Is there a gap in a qutrit chain with the moves 01 ↔ 10 and 02 ↔ 11?

Each site of an infinite chain has the states |0⟩, |1⟩, |2⟩, and H = Σhᵢ, where hᵢ acts on 2 consecutive sites as P₁ + P₂ + P₃, with orthogonal projectors on
P₁: |01⟩ − 3|10⟩
P₂: 2|02⟩ − |11⟩
P₃: the span of |12⟩, |20⟩, |22⟩
Bound Δ, the infimum of the positive spectrum over all finite defects and domain walls between zero-energy states.

All bounds are rounded outwards (lower ones down, upper ones up). The percentage width comes from the printed bounds, as does the percentage after “at least”, which is rounded down.

The moves conserve the count N(1) + 2N(2). Up to period 3, the repeating pattern on which no term acts is 0.

Upper bounds. H maps a finite defect in such patterns only to other shapes and positions of it, and any positive level among these is at least Δ (z is the Bloch phase per step, tried at ±1). A search of hundreds of defects for low levels gave this example:
- …000 1 000… only hops, in steps of 1. On it 10H = 10 − 3z − 3z⁻¹. At z = 1 this is 2/5.

On 3 sites, h₁+h₂ splits the strings on which it acts into connected classes:
001 010 100: [[1,−3,0], [−3,10,−3], [0,−3,9]]/10, eigenvalues 0, 7/10, 13/10
002 011 020 101 110: [[8,−4,0,0,0], [−4,3,0,−3,0], [0,0,18,0,−4], [0,−3,0,10,−3], [0,0,−4,−3,11]]/10, characteristic polynomial (x − 1)(2500x⁴ − 10000x³ + 12275x² − 4550x + 4), eigenvalues 0.000881, 0.697, 1, 1.30, …
012 021 102 111: [[11,0,−3,0], [0,8,0,−4], [−3,0,17,−4], [0,−4,−4,4]]/10, characteristic polynomial 250x⁴ − 1000x³ + 1285x² − 570x + 36, eigenvalues 0.0752, 0.932, 1.07, 1.92
022 112: [[9,−2], [−2,6]]/5, eigenvalues 1, 2
120 (and 3 more with this spectrum): 2
121 (and 3 more with this spectrum): 1
201 210: [[11,−3], [−3,9]]/10, characteristic polynomial 10x² − 20x + 9, eigenvalues (10 − √10)/10, (10 + √10)/10
202 211: [[9,−2], [−2,1]]/5, characteristic polynomial 5x² − 10x + 1, eigenvalues (5 − 2√5)/5, (5 + 2√5)/5

A short certificate, checked exactly, is M = 0.95{h₁,h₂} + 0.05{h₂,h₃} + {h₁,h₃} + ΣᵢΣ_P aᵢ(P) Pᵢ ≥ 0, where h = ΣP:
projector | a₁, a₂, a₃ | 1 − Σa
P₁ | 0.18, 0.57, 0.01 | 0.24
P₂ | −0.23, 0.4, 0.59 | 0.24
P₃ | 0.37, 0.35, 0.04 | 0.24
The anticommutators have total weight 1 at each distance up to 2, as in H², and farther terms commute and have products ≥ 0. So the translates of M add up to at most H² − 0.24H, and Δ ≥ 0.24.

Lower bounds. Let εₘ be the least nonzero level of m consecutive terms with open ends. Terms more than 1 apart commute, so their products are ≥ 0, and ‖h‖ ≤ 1. Squaring the block and adding its translates, as Knabe did, then gives Δ ≥ (mεₘ − 1)/(m − 1), which no length below makes positive. More flexibly, a semidefinite program makes Σᵢⱼhᵢhⱼ/(m − |i − j|) − γΣhᵢ/m + Y⊗1 − 1⊗Y ≥ 0 on the block, where Y acts on the excited states of m − 1 terms, within each class of strings that they connect. Over all translates Y cancels and only distant products are missing, so H² ≥ γH and Δ ≥ γ.
m | largest matrix | εₘ ≥ | in the class of | unknowns in Y | γ | seconds
2 | 5 | 0.000881 | 002 | 5 | fails (≈ −0.89) | 0.03
3 | 12 | 0.000886 | 0002 | 45 | 0.382 | 0.2
4 | 30 | 0.000886 | 00002 | 253 | 0.399999 | 0.4
5 | 76 | 0.000886 | 000002 | – | not run | 0.1
6 | 196 | 0.000886 | 0000002 | – | not run | 0.3

What mattered at m = 4. Each version of that inequality is limited by a worst block state (uncertified), whose products at distance 0, 1, … add up to about the best γ, in units of its energy. With Y = 0 it has ≈0, 1, 50, 49% of its energy on successive terms, whereas Y forces equal shares.
version | % of its energy in the leading parts of h | products by distance | γ
Y = 0 | P₂: 49, P₃: 40, P₁: 11 | 1.000, −1.336, 0.006, 0.0001 | none
no products beyond distance 1 | P₁: 57, P₂: 28, P₃: 15 | 1.000, −0.791 | 0.209
full | P₁: 100 | 1.000, −0.600, ≈0, ≈0 | 0.399999

So 0.399999 ≤ Δ ≤ 2/5, a width of under 0.001% of the upper bound. The level ε₆ ≤ 0.000887, with ≈0, ≈0, ≈0, 1, 50, 49% of its energy on successive terms, lies at least 99% below Δ: the ends put it inside the bulk gap.